Temple's bound with a proved gap for a 12-site piece of the triangular lattice in the Hubbard model

The sites, with one orbital each, lie on a triangular grid:

 1   2   3
   4   5   6   7   8
         9  10  11
          12

The 21 nearest-neighbour bonds are 1–2–3, 4–5–6–7–8, 9–10–11, 1–4, 2–4, 2–5, 3–5, 3–6, 5–9, 6–9, 6–10, 7–10, 7–11, 8–11, 9–12 and 10–12. The Hamiltonian is H = −t Σ hᵢⱼ + U Σ nᵢ↑nᵢ↓, where hᵢⱼ = Σσ (c†ᵢσ cⱼσ + h.c.) hops along a bond. Here t = 1 and U = 4, so energies are in units of t.

With six electrons and total spin 0, this finite lattice model has 15,730 multiplets, with energies E₀ ≤ E₁ ≤ …. We bound E₀ from both sides, using only products of the Hamiltonian with vectors.

Bounds are rounded outwards: lower ones (including Temple's ρ) down, and upper ones (the mean energies) up. Differences and percentages come from the printed numbers.

Temple's inequality says that a state with mean energy m and variance σ² gives E₀ ≥ m − σ²/(ρ − m), provided that m < ρ ≤ E₁. It follows from ⟨(H − E₀)(H − ρ)⟩ ≥ 0. A Ritz value for E₁ is an upper bound, so it can't serve as ρ. But the repulsion is positive, so no level Eⱼ falls as U grows, and at U = 0 all are known. The one-electron levels are −3.8962, −2.8204, −1.6762, −0.9701, 0.1591, 0.2475, 0.6928, 1, 1.3654, 1.7315, 2.0337 and 2.1329. Listing their occupations from the lowest up, the free singlets begin:

level | occupations | energy
E₀ | 222 | −16.7856
E₁ | 2211 | −16.0795
E₂ | 2202 | −15.3734
E₃ | 22101 | −14.9503
E₄ | 2121 | −14.9353
E₅ | 221001 | −14.8619
E₆ | 2210001 | −14.4166
E₇ | 22011 | −14.2442
E₈ | 2112 | −14.2292
E₉ | 220101 | −14.1558
E₁₀ | 22100001 | −14.1094
E₁₁ | 1221 | −13.8595

The free E₁ gives ρ = −16.080, but at U = 4 the best trial state has m = −14.585226, which is above it. So start from E₁₁ ≥ −13.860 and raise U in steps, with the start and the steps planned from the numerical low spectrum up to the final U. Eⱼ ≥ x means that at most j levels lie below x, so finding i of them in a window under x leaves at most j − i below the window, there and at all larger U. Residuals verify each value to 10⁻⁴ (1.1 s in all, without the planning).

U | known | eigenvalues found below that | conclusion
0.25 | E₁₁ ≥ −13.860 | −13.8834, −13.9387, −14.0286, −14.0407, −14.2006 | E₆ ≥ −14.201
0.9 | E₆ ≥ −14.201 | −14.2095, −14.2498, −14.2916 | E₃ ≥ −14.292
1.55 | E₃ ≥ −14.292 | −14.3079 | E₂ ≥ −14.308
3 | E₂ ≥ −14.308 | −14.3460 | E₁ ≥ −14.347

So ρ = −14.347 is valid at U = 4, whereas such a chain from E₇ or E₉ is estimated to end near −14.43 or −14.52. The trial states are Lanczos vectors grown from the free ground singlet, which has Σ⟨nᵢ↑nᵢ↓⟩ = 0.0307 + 0.0944 + 0.0197 + 0.0557 + 0.0727 + 0.0542 + 0.1015 + 0.0737 + 0.0962 + 0.0732 + 0.0995 + 0.0233 = 0.7948, and so m ≈ −16.7856 + 4×0.7948. The tridiagonal matrix begins with −13.61, −4.43, 1.68, 0.88, 5.24 on its diagonal and 2.92, 4.07, 6.54, 8.62 beside it. Lehmann's bound is Temple's for the vector of the same Krylov space that makes it highest. Widths are shares of the 0.979 that m gains in all.

Lanczos steps | m ≥ E₀ | σ² | ρ − m | Temple | width | Lehmann | width
0 | −13.606 | 8.55 | −0.741 | no bound | – | no bound | –
1 | −14.459 | 1.30 | 0.112 | −26.1 | 1189% | −25.4 | 1118%
2 | −14.5465 | 0.250 | 0.1995 | −15.80 | 128% | −15.60 | 108%
3 | −14.5664 | 0.117 | 0.2194 | −15.10 | 55% | −14.91 | 35%
4 | −14.574 | 0.0475 | 0.227 | −14.79 | 22% | −14.71 | 14%
6 | −14.5823 | 0.0136 | 0.2353 | −14.641 | 6.0% | −14.611 | 2.9%
8 | −14.5844 | 0.00450 | 0.2374 | −14.604 | 2.0% | −14.5929 | 0.87%
10 | −14.58503 | 0.000902 | 0.23803 | −14.5889 | 0.40% | −14.5870 | 0.20%
12 | −14.58515 | 0.000213 | 0.23815 | −14.58605 | 0.092% | −14.58561 | 0.047%
15 | −14.585201 | 0.000100 | 0.238201 | −14.58563 | 0.044% | −14.58531 | 0.011%
20 | −14.585226 | 0.0000046 | 0.238226 | −14.585246 | 0.0020% | −14.585236 | 0.0010%

Taking E₀ ≈ −14.585226, after three steps the upper bound is off by 0.0188 and Temple's by 0.51. The inequality allows the admixed states to sit at ρ, 0.238 above E₀, while their typical excitation energy σ²/(m − E₀) is 0.117/0.0188 ≈ 6.2. The numerical E₁ ≈ −13.964 in place of ρ would narrow Temple's last bracket by a factor of 2.61. Temple's last bound is −14.585246, and Lehmann's best gives −14.585236 ≤ E₀ ≤ −14.585226. This singlet is nondegenerate, with the next at least 0.238226 higher.